A donor with three different masses

The masses along x, y and z are 1, 5/3 and 4. In effective atomic units H = ½p_x² + 0.3p_y² + 0.125p_z² − 1/r. Enclose E, the second level with odd parity under x → −x, odd parity under y → −y and even parity under z → −z, in the 3D continuum.

Bounds are rounded outwards (lower ones down, upper ones up). Gaps and percentages come from the printed numbers.

Lowering every inverse mass to 0.25 leaves a Coulomb level with n = 4, so E ≥ −1/(2·0.25·4²) ≥ −0.12500.

To prove E ≥ ε, show that H − ε has at most one negative eigenvalue. For a share t of the kinetic energy, write H − ε = [t(p² + λ²)/2 − 1/r] + W. The bracket is diagonal in the Sturmians, which are Coulomb functions with the common exponent λ and ⟨1/r⟩ = 1. Its entries are tλn − 1, with n = radial nodes + ℓ + 1, so only the first few are negative. W is a sum of squares ‖Xψ‖². Projecting each Xψ on a few Sturmians can only lower it, and leaves a finite matrix (Bazley–Fox).

Take t = 0.25, λ = 0.72 and ε = −0.06481, so that W = 0.375p_x² + 0.175p_y² + 0.00001. Drop the last term, which is positive. Let c₁ to c₅ be ψ's coefficients on (nℓ, abs(m)) = (3d, 2), (4d, 2), (5d, 2), (5g, 4), (5g, 2). The bracket is nonnegative on all others, and on these it gives
  −0.46c₁² − 0.28c₂² − 0.1c₃² − 0.1c₄² − 0.1c₅².
Projected on n ≤ 4, the term in p_x² adds
  0.3240(c₁ + (√6/12)c₂ − (√21/42)c₃ − (5/8)c₄ + (5√7/56)c₅)²
  + 0.2025(c₂ + (√14/7)c₃ + (√6/12)c₄ − (√42/84)c₅)²
  + 0.1350(c₃)²
  + 0.1350(c₄)²
  + 0.1350(c₅)².
The term in p_y² adds
  0.1512(c₁ + (√6/12)c₂ − (√21/42)c₃ + (5/8)c₄ + (5√7/56)c₅)²
  + 0.09450(c₂ + (√14/7)c₃ − (√6/12)c₄ − (√42/84)c₅)²
  + 0.06300(c₃)²
  + 0.06300(c₄)²
  + 0.06300(c₅)².
The sum has the diagonal 0.0152, 0.0368, 0.189, 0.296, 0.126. Eliminating c₅ down to c₁ gives the pivots 0.126, 0.290, 0.183, −0.083, 0.052. With only one negative pivot, E ≥ −0.06481.

Now every square is projected on n ≤ N + 1 and ℓ ≤ max ℓ + 1. The upper bound is Rayleigh–Ritz's on n ≤ N, with its own λ, and both are checked in interval arithmetic.
N | max ℓ | functions | λ | t | lower | upper | gap/binding | seconds, given λ
4 | 3 | 2 | 0.65 | 0.24 | −0.059 | −0.0433 | 0.33 | 0.08
5 | 4 | 5 | 0.65 | 0.24 | −0.0512 | −0.0443 | 0.15 | 0.08
7 | 6 | 14 | 0.65 | 0.22 | −0.04772 | −0.04677 | 0.020 | 0.08
9 | 8 | 30 | 0.65 | 0.22 | −0.047236 | −0.047112 | 0.0026 | 0.09
12 | 11 | 70 | 0.65 | 0.22 | −0.0471894 | −0.0471835 | 1.3e-4 | 0.1
16 | 12 | 154 | 0.8 | 0.14 | −0.04718715 | −0.04718669 | 9.7e-6 | 0.2
22 | 14 | 336 | 0.8 | 0.14 | −0.047186940 | −0.047186907 | 7.0e-7 | 0.4
The binding energy obeys 0.047186907 ≤ −E ≤ 0.047186940, and relative gaps use its lower end. The earlier lower bounds fall short of the best upper one by 165% (heaviest mass) and 37% (the worked projection).

At N = 12 and ε = −0.0471894, W = 0.39p_x² + 0.19p_y² + 0.015p_z² + 0.0007144. Without the term in p_x², the bound is −0.089; without p_y², the bound is −0.070; without p_z², the bound is −0.0482.

Keeping only the lowest angular momenta, at N = 12 and the same λ, with t searched afresh:
max ℓ | its weight in ψ at N = 22 (uncertified) | lower | upper
2 | 0.8772 | −0.0552 | −0.0433
4 | 0.1041 | −0.0484 | −0.04633
6 | 0.0166 | −0.04731 | −0.04703
8 | 0.0019 | −0.047199 | −0.047167

The best Ritz function's moments (uncertified) are ⟨1/r⟩ ≈ 0.0944, ⟨x²⟩ ≈ 98.0, ⟨y²⟩ ≈ 80.8, ⟨z²⟩ ≈ 31.1, ⟨p_x²⟩ ≈ 0.0424, ⟨p_y²⟩ ≈ 0.0615 and ⟨p_z²⟩ ≈ 0.0601.

Other levels, bounded the same way:
sector | level | lower | upper | level − E ≥ | ≤
even in x, even in y, even in z | 1 | −0.899439 | −0.899342 | −0.852253 | −0.852155
even in x, even in y, odd in z | 1 | −0.299222 | −0.299217 | −0.252036 | −0.252030
even in x, odd in y, even in z | 1 | −0.216464 | −0.216462 | −0.169278 | −0.169275
odd in x, odd in y, even in z | 1 | −0.081021 | −0.081019 | −0.033835 | −0.033832

Varying the mass along z:
mass along z | binding at least | at most
1.2 | 0.039757 | 0.039758
2.8 | 0.044723 | 0.044725
4 | 0.047186 | 0.047187
5.6 | 0.049951 | 0.049957